The saturation field of the Hubbard model on a two-dimensional net with triangles, hexagons and three sites per cell

Spin-½ electrons move on an infinite two-dimensional lattice with sites A, B and C in each cell. Each cell's bonds, with the far end's cell offset in brackets, are of five types:
  α: A–B, C–A(1,1)
  β: A–C, B–A(1,1)
  γ: B–C
  δ: B–C(1,0)
  ζ: C–B(1,1)
Coordination numbers are 4 for A, and 5 for B and C.

  H = −Σ_bonds t T_ij + Σ_sites U d_i,

with T_ij = Σ_σ (c†_iσ c_jσ + h.c.), n_i = n_i↑ + n_i↓ and d_i = n_i↑ n_i↓. Here t = 1 and U = 10. There is n = 1 electron per site. A field adds −ω times the total Sᶻ. What is the least ω = ω_c at which the state with all spins up is a ground state?

Bounds are rounded outwards (lower ones down, upper ones up), and Lanczos's values of Δ up. Percentages come from the printed bounds.

A lower bound on ω_c. The polarized state cannot hop, and is an eigenstate of H with energy 0 per site. If one flipped spin changes H by Δ, a dilute gas of them wins for ω < −Δ. Apply S⁻_B − S⁻_C, summed over the cells R with phase exp(ik·R) at k = (0, 0). Lanczos's recursion from this state has the diagonal elements 0, 10, 10, 10, 10 and squared couplings 16, 17.5, 2337/140, ≈13.062. Numbers marked ≈ are rounded from exact fractions, which the later steps use. Two vectors give Δ = 5 − √(25 + 16) ≤ −1.4031, and further ones −1.5876, −1.6165 and −1.6201.
A larger basis has every configuration, up to translation, that H reaches in a few steps from a flip within one site. With 159 of them, the lowest Δ is about −1.621 at k = (0, 0), −1.473 at (0, π/2), −1.176 at (0, π), −1.461 at (2π/3, −2π/3), −1.196 at (π, 0), −1.400 at (π, π/2) and −1.394 at (π, π). At k = (0, 0) the proved bounds are:
steps | configurations | ω_c is at least
1 | 17 | 1.4597
2 | 45 | 1.5952
3 | 97 | 1.6188
4 | 159 | 1.6206
6 | 343 | 1.6208
Going on to 757 configurations adds nothing at this precision.
The flip can also fall apart. A hole at k = (π/6, −π/3) changes H by at most −3.0344, and a distant down electron at k = (0, 0) by at most 5.2985, which together prove nothing.

An upper bound. Spread the terms of one cell of H − ωSᶻ − μ Σ n_i over equivalent places in a cluster operator h, or in several (I, II, …). The whole is then a positive sum of symmetric copies of these, so if all spins up is lowest in each, it is an exact ground state. The table has the least ω for which this was proved, with each type of term's total shared equally and with the shares optimized. In equal sharing, each of several clusters counts once for every symmetric copy that it has per cell. The equivalent sites are B ~ C. Sites are named by position, so B10 is site B of cell (1,0).
row | sites | bonds | equal weights | optimized | excess over 1.6208 | seconds
(a) | A00 B00 C00; B00 C10 B21 | 1α 1β 1γ; 1δ 1ζ | 4.248 | 3.504 | 116% | 0.2
(b) | B00 C00 A11 B11; A00 B00 C00 C10 | 2α 1β 1γ 1ζ; 1α 1β 1γ 1δ | 3.769 | 3.030 | 87% | 0.4
(c) | B00 C00 C10 A11 B11 | 2α 1β 1γ 1δ 1ζ | 4.036 | 2.661 | 64% | 0.3
(d) | B00 B10 C10 A21 B21 | 2α 1β 1γ 1δ 1ζ | 3.717 | 2.599 | 60% | 0.3
(e) | A00 B00 C00 C10 A11 B11 | 3α 2β 1γ 1δ 1ζ | 3.522 | 2.531 | 56% | 1
(f) | B00 A10 B10 C10 A21 B21 | 3α 2β 1γ 1δ 1ζ | 3.854 | 2.306 | 42% | 1
(g) | B00 C00 A11 B11 C11 C21 A22 | 3α 3β 2γ 1δ 1ζ | 4.155 | 2.154 | 33% | 3

Row (a), with sites numbered from 1 as listed, has bonds α 12, β 13, γ 23 in I and δ 12, ζ 23 in II. At ω = 3.51 and μ = 5.479, take
  h on I = −2 T_12 − 2 T_13 − T_23 + 10 d_1 + 4.55 d_2 + 4.55 d_3 − 5.479 n_1 − 1.885 n_2 − 1.885 n_3 − 3.51 Sᶻ_1 − 1.918 Sᶻ_2 − 1.917 Sᶻ_3.
  h on II = −T_12 − T_23 + 1.248 d_1 + 8.403 d_2 + 1.249 d_3 − 1.19 n_1 − 4.808 n_2 − 1.19 n_3 − 0.797 Sᶻ_1 − 1.591 Sᶻ_2 − 0.797 Sᶻ_3.
All spins up has −12.9215 and −8.7805. With Sᶻ lower by ½, 1, 3/2, … the lowest levels exceed that by about 1.08, 0.004, 0.95, 1.62, 6.07, 7.35 on I; 0.001, 0.003, 0.19, 0.67, 2.30, 3.19 on II. So ω_c ≤ 3.51. The table's 3.504 has a separate certificate, not shown, with less rounded coefficients.

Row (c) has bonds α 24 45, β 14, γ 12, δ 13, ζ 25. At ω = 2.67 and μ = 3.937, take
  h = −1.617 T_24 − 0.383 T_45 − 2 T_14 − T_12 − T_13 − T_25 + 10 d_4 + 10.324 d_1 + 8.06 d_2 + 0.403 d_3 + 1.213 d_5 − 3.937 n_4 − 4.468 n_1 − 3.135 n_2 − 0.002 n_3 − 0.269 n_5 − 2.67 Sᶻ_4 − 2.057 Sᶻ_1 − 1.679 Sᶻ_2 − 0.734 Sᶻ_3 − 0.87 Sᶻ_5.
All spins up has −15.816. The levels exceed that by about 0.14, 0.005, 0.008, 0.14, 0.79, 1.31, 2.67, 3.56, 7.28, 8.01. So ω_c ≤ 2.67. The table's 2.661 has a separate certificate.

Row (e) has bonds α 12 35 56, β 13 25, γ 23, δ 24, ζ 36. At ω = 2.54 and μ = 4.11, take
  h = −0.808 T_12 − 1.007 T_35 − 0.185 T_56 − 0.968 T_13 − 1.032 T_25 − T_23 − T_24 − T_36 + 4.261 d_1 + 5.739 d_5 + 9.393 d_2 + 9.246 d_3 + 0.529 d_4 + 0.832 d_6 − 1.896 n_1 − 2.214 n_5 − 4.04 n_2 − 3.917 n_3 − 0.058 n_4 − 0.205 n_6 − 1.383 Sᶻ_1 − 1.157 Sᶻ_5 − 1.726 Sᶻ_2 − 1.768 Sᶻ_3 − 0.781 Sᶻ_4 − 0.805 Sᶻ_6.
All spins up has −16.14. The levels exceed that by about 0.19, 0.005, 0.04, 0.15, 0.75, 1.01, 1.87, 2.11, 3.64, 4.53, 6.95, 7.62. So ω_c ≤ 2.54. The table's 2.531 has a separate certificate.

Row (f) has bonds α 23 45 56, β 24 35, γ 34, δ 14, ζ 46. At ω = 2.31 and μ = 4.057, take
  h = −0.839 T_23 − 0.939 T_45 − 0.222 T_56 − 1.404 T_24 − 0.596 T_35 − T_34 − T_14 − T_46 + 6.19 d_2 + 3.81 d_5 + 1.1 d_1 + 2.252 d_3 + 15.145 d_4 + 1.503 d_6 − 2.883 n_2 − 1.174 n_5 − 0.411 n_1 − 0.582 n_3 − 6.566 n_4 − 0.555 n_6 − 1.416 Sᶻ_2 − 0.894 Sᶻ_5 − 0.599 Sᶻ_1 − 1.018 Sᶻ_3 − 2.372 Sᶻ_4 − 0.631 Sᶻ_6.
All spins up has −15.636. The levels exceed that by about 0.41, 0.002, 0.07, 0.20, 0.63, 0.65, 1.47, 1.62, 2.54, 3.19, 6.41, 6.93. So ω_c ≤ 2.31. The table's 2.306 has a separate certificate.

Row (g) is best, and equal weights reach only 3.522. Result: 1.6208 ≤ ω_c ≤ 2.154. So no larger complex can lie more than 0.5332 per flip below the best of the trial states. The upper bound comes from row (g), by a separate certificate that is not shown.